Three lower bounds compared for a quartic potential in four dimensions

(a) A particle in four dimensions has H = −∇² + V with V = r⁴/5 (ħ²/2m = 1). E₀ is its lowest energy. Bound E₀ by a solvable potential, by a factorization and by Temple's inequality.
(b) E₀ is its lowest energy with angular momentum ℓ = 1. The rest is as in (a).

Bounds are rounded outwards (lower ones down, upper ones up), and energy variances are rounded up. Gaps, percentages and ratios of misses come from the rounded numbers as printed.

(a) The ground state has no node, so work among radial states. Here ∇²ψ = ψ″ + 3ψ′/r, with weight r³.

The harmonic potential V₀ = r² has levels eₙ = 4n + 4. Since
  V − V₀ + 5/4 = r⁴/5 − r² + 5/4 = (1/5)(r² − 5/2)² ≥ 0
min–max gives E₀ ≥ 4 − 5/4 = 11/4.

For real W(r), integrating ‖ψ′ + Wψ‖² by parts gives H = A†A + U, with A = d/dr + W and U = V + div W − W², where div W = W′ + 3W/r (it is enough to treat ψ that vanish near r = 0). As A†A ≥ 0, E₀ ≥ inf U, and a number lies under U if the difference can be written with no negative term. With W = br² + a, U = (1/5 − b²)r⁴ − 2abr² + 5br − a² + 3a/r, and inf U is largest near a = 0.535 and b = 0.440. For W = 7r²/16 + 9/16,
  div W = 35r/16 + 27/(16r) and W² = 49r⁴/256 + 63r²/128 + 81/256
  U = 11r⁴/1280 − 63r²/128 + 35r/16 − 81/256 + 27/(16r)
  r(U − 3) = 11r⁵/1280 − 63r³/128 + 35r²/16 − 849r/256 + 27/16 = (r − 4/3)²[(r − 3)²(11r/1280 + 83/1920) + (1/32)(r − 203/48)² + 451/368640] + 251r²/34560 + 289r/34560 ≥ 0
so E₀ ≥ 3.

Let E₁ be the next level in this sector. With the same comparison to V₀ = r², min–max gives E₁ ≥ 8 − 5/4 = 27/4. If E₁ ≥ ρ, then (H − E₀)(H − ρ) ≥ 0, so a state of mean energy η < ρ and variance σ² gives Temple's bounds η − σ²/(ρ − η) ≤ E₀ ≤ η.

For ψ = (1 + r²/2)φ with φ = e^(−3r²/4), (H − 3)ψ = (r⁶/10 − 37r⁴/40 + 9r²/4 − 1)φ. Averaging over the normalized φ², ⟨rⁿ⁺²⟩/⟨rⁿ⟩ = (n + 4)/3, so ⟨r²⟩ = 4/3, ⟨r⁴⟩ = 8/3, ⟨r⁶⟩ = 64/9, ⟨r⁸⟩ = 640/27, ⟨r¹⁰⟩ = 2560/27 and ⟨r¹²⟩ = 35840/81. Then
  ‖ψ‖² = ⟨r⁴/4 + r² + 1⟩ = 2/3 + 4/3 + 1 = 3
  (ψ, (H − 3)ψ) = ⟨r⁸/20 − 29r⁶/80 + r⁴/5 + 7r²/4 − 1⟩ = 32/27 − 116/45 + 8/15 + 7/3 − 1 = 64/135
  ‖(H − 3)ψ‖² = ⟨r¹²/100 − 37r¹⁰/200 + 2089r⁸/1600 − 349r⁶/80 + 553r⁴/80 − 9r²/2 + 1⟩ = 1792/405 − 2368/135 + 4178/135 − 1396/45 + 553/30 − 6 + 1 = 197/810
so η = 3 + (64/135)/3 = 1279/405 and σ² = (197/810)/3 − (64/405)² < 0.0561. Thus E₀ ≥ 1279/405 − 0.0561/(27/4 − 1279/405) > 3.1424.

So 3.1424 ≤ E₀ ≤ 3.1581, a gap of 0.50% of the zero-point energy. Numerically (uncertified) E₀ ≈ 3.15456. On the same scale the lower bounds 2.7500, 3.0000 and 3.1424 miss it by 13%, 4.9% and 0.39%, and the upper by 0.11%. Here Temple's inequality comes 0.15456/0.01216 ≈ 13 times closer than the factorization.

(b) Writing ψ = rYf(r), with Y a spherical harmonic, makes f a radial function in 6 dimensions, with ∇²f = f″ + 5f′/r and weight r⁵.

The harmonic potential V₀ = r² has levels eₙ = 4n + 6. Since
  V − V₀ + 5/4 = r⁴/5 − r² + 5/4 = (1/5)(r² − 5/2)² ≥ 0
min–max gives E₀ ≥ 6 − 5/4 = 19/4.

For real W(r), integrating ‖f′ + Wf‖² by parts gives H = A†A + U, with A = d/dr + W and U = V + div W − W², where div W = W′ + 5W/r (it is enough to treat f that vanish near r = 0). With W = br² + a, U = (1/5 − b²)r⁴ − 2abr² + 7br − a² + 5a/r, and inf U is largest near a = 0.646 and b = 0.440. For W = 13r²/30 + 2/3,
  div W = 91r/30 + 10/(3r) and W² = 169r⁴/900 + 26r²/45 + 4/9
  U = 11r⁴/900 − 26r²/45 + 91r/30 − 4/9 + 10/(3r)
  r(U − 127/25) = 11r⁵/900 − 26r³/45 + 91r²/30 − 1243r/225 + 10/3 = (r − 3/2)²[(r − 3)²(11r/900 + 11/100) + 197r/3600 + 299/640] + (1/128)(r − 5/2)² + r/1800 + 7/1200 ≥ 0
so E₀ ≥ 127/25 = 5.08.

The harmonic potential V₀ = 16r²/9 has levels eₙ = (4/3)(4n + 6). Since
  V − V₀ + 4 = r⁴/5 − 16r²/9 + 4 = (1/5)(r² − 40/9)² + 4/81 ≥ 0
min–max gives E₁ ≥ 40/3 − 4 = 28/3.

For f = (1 + 3r²/10)φ with φ = e^(−3r²/4), (H − 5)f = (3r⁶/50 − 19r⁴/40 + 3r²/4 + 2/5)φ. Averaging over the normalized φ², ⟨rⁿ⁺²⟩/⟨rⁿ⟩ = (n + 6)/3, so ⟨r²⟩ = 2, ⟨r⁴⟩ = 16/3, ⟨r⁶⟩ = 160/9, ⟨r⁸⟩ = 640/9, ⟨r¹⁰⟩ = 8960/27 and ⟨r¹²⟩ = 143360/81. Then
  ‖f‖² = ⟨9r⁴/100 + 3r²/5 + 1⟩ = 12/25 + 6/5 + 1 = 67/25
  (f, (H − 5)f) = ⟨9r⁸/500 − 33r⁶/400 − r⁴/4 + 87r²/100 + 2/5⟩ = 32/25 − 22/15 − 4/3 + 87/50 + 2/5 = 31/50
  ‖(H − 5)f‖² = ⟨9r¹²/2500 − 57r¹⁰/1000 + 101r⁸/320 − 1329r⁶/2000 + 73r⁴/400 + 3r²/5 + 4/25⟩ = 7168/1125 − 4256/225 + 202/9 − 886/75 + 73/75 + 6/5 + 4/25 = 473/1125
so η = 5 + (31/50)/(67/25) = 701/134 and σ² = (473/1125)/(67/25) − (31/134)² < 0.104. Thus E₀ ≥ 701/134 − 0.104/(28/3 − 701/134) > 5.2059.

So 5.2059 ≤ E₀ ≤ 5.2314, a gap of 0.49% of the height above the bottom of the well. Numerically (uncertified) E₀ ≈ 5.22117. On the same scale the lower bounds 4.7500, 5.0800 and 5.2059 miss it by 9.0%, 2.7% and 0.29%, and the upper by 0.20%. Here Temple's inequality comes 0.14117/0.01527 ≈ 9.2 times closer than the factorization.